Building the Kantorovich potential of three electrons on 7 sites of a triangular lattice

A finite lattice model has three electrons, at most one per site. Along two unit vectors at 60°, the sites are A (2,0), B (1,1), C (2,1), D (1,2), E (2,2), F (0,3), G (1,3):

   A
  B C
   D E
  F G

The softened Coulomb pair energy 200/√(r² + 1) is rounded to w = 141, 100, 89, 71 at squared distances r² = 1, 3, 4, 7. The mean occupations are ρ = A 0.4, B 0.6, C 0.45, D 0.15, E 0.25, F 0.55, G 0.6. A plan is a mixture of configurations (lists of occupied sites) with these means, and V is the least mean repulsion of any plan. No quantum state with these occupations has less.

The pair energies are
    B   C   D   E   F   G
A 141 141 100  89  71  71
B     141 141 100 100  89
C         141 141  89 100
D             141 141 141
E                 100 141
F                     141

Given any potential u on the sites, call a configuration's repulsion minus its sum of u its net energy. If c is the lowest of the 35 net energies, averaging gives V ≥ c + Σ u_i ρ_i. Start from the Hartree potential Σ_{j≠i} w_ij ρ_j, rounded: u = A 267, B 274, C 306, D 385, E 320, F 259, G 261. The lowest is ADE, with c = 330 − 267 − 385 − 320 = −642, so V ≥ −642 + 845.7 = 203.7.

If every lowest configuration has at most k electrons in a set S, but ρ(S) > k, raising u on S by δ gains δ(ρ(S) − k), until a fuller configuration ties. Each step scans many sets for an S with a large gain. It lists the configurations that are lowest, then one that ties with them soonest and its present net energy.
1. S = BFG has ρ = 1.75 but gets none from ADE. ADG has 1 there, at 312 − 267 − 385 − 261 = −601, so δ = 41. Now u = (267, 315, 306, 385, 320, 300, 302), c = −642, V ≥ 275.45.
2. S = ABCFG has ρ = 2.6 but gets at most 2 from ADE, ADG. BCG has 3 there, at 330 − 315 − 306 − 302 = −593, so δ = 49. Now u = (316, 364, 355, 385, 320, 349, 351), c = −740, V ≥ 304.85.
3. S = EFG has ρ = 1.4 but gets 1 from ADG, BCG. BFG has 2 there, at 330 − 364 − 349 − 351 = −734, so δ = 6. Now u = (316, 364, 355, 385, 326, 355, 357), c = −746, V ≥ 307.25.
4. S = ACE has ρ = 1.1 but gets at most 1 from ADG, BCG, BFG. AEF has 2 there, at 260 − 316 − 326 − 355 = −737, so δ = 9. Now u = (325, 364, 364, 385, 335, 355, 357), c = −755, V ≥ 308.15.
5. S = BDF has ρ = 1.3 but gets 1 from ADG, AEF, BCG. BEF has 2 there, at 300 − 364 − 335 − 355 = −754, so δ = 1. Now u = (325, 365, 364, 386, 335, 356, 357), c = −756, V ≥ 308.45.
6. S = FG has ρ = 1.15 but gets 1 from ADG, AEF, BCG, BEF. AFG has 2 there, at 283 − 325 − 356 − 357 = −755, so δ = 1. Now u = (325, 365, 364, 386, 335, 357, 358), c = −757, V ≥ 308.6.
7. S = CDF has ρ = 1.15 but gets 1 from ADG, AEF, AFG, BCG, BEF. ADF has 2 there, at 312 − 325 − 386 − 357 = −756, so δ = 1. Now u = (325, 365, 365, 387, 335, 358, 358), c = −758, V ≥ 308.75.

The lowest configurations can now be mixed into ρ, and such a plan attains the bound:
probability | configuration | repulsion | sum of u
0.45 | BCG | 141 + 89 + 100 = 330 | 1088
0.15 | ADF | 100 + 71 + 141 = 312 | 1070
0.15 | AFG | 71 + 71 + 141 = 283 | 1041
0.15 | BEF | 100 + 100 + 100 = 300 | 1058
0.1 | AEF | 89 + 71 + 100 = 260 | 1018
Hence V = 0.45·330 + 0.15·312 + 0.15·283 + 0.15·300 + 0.1·260 = 308.75, which is 114.28 below the mean field, Σ_{i<j} w_ij ρ_i ρ_j ≈ 423.03. Relative to that 114.28, the gap was 92% initially, 3.4% after step 2, 0.53% after step 4 and 0.13% after step 6.

An error in the potential leaves the bound valid, at this price:
change | a lowest configuration | change in c | change in Σ u_i ρ_i | loss
u_B + 5 | BCF | −5 | 3 | 2
u_B − 5 | ADF | 0 | −3 | 3
u_G + 5 | ADG | −5 | 3 | 2
u_G − 5 | ADF | 0 | −3 | 3
u_F + 5 | ADF | −5 | 2.75 | 2.25
u_F − 5 | ADG | 0 | −2.75 | 2.75
u_C + 5 | BCF | −5 | 2.25 | 2.75
u_C − 5 | ADF | 0 | −2.25 | 2.25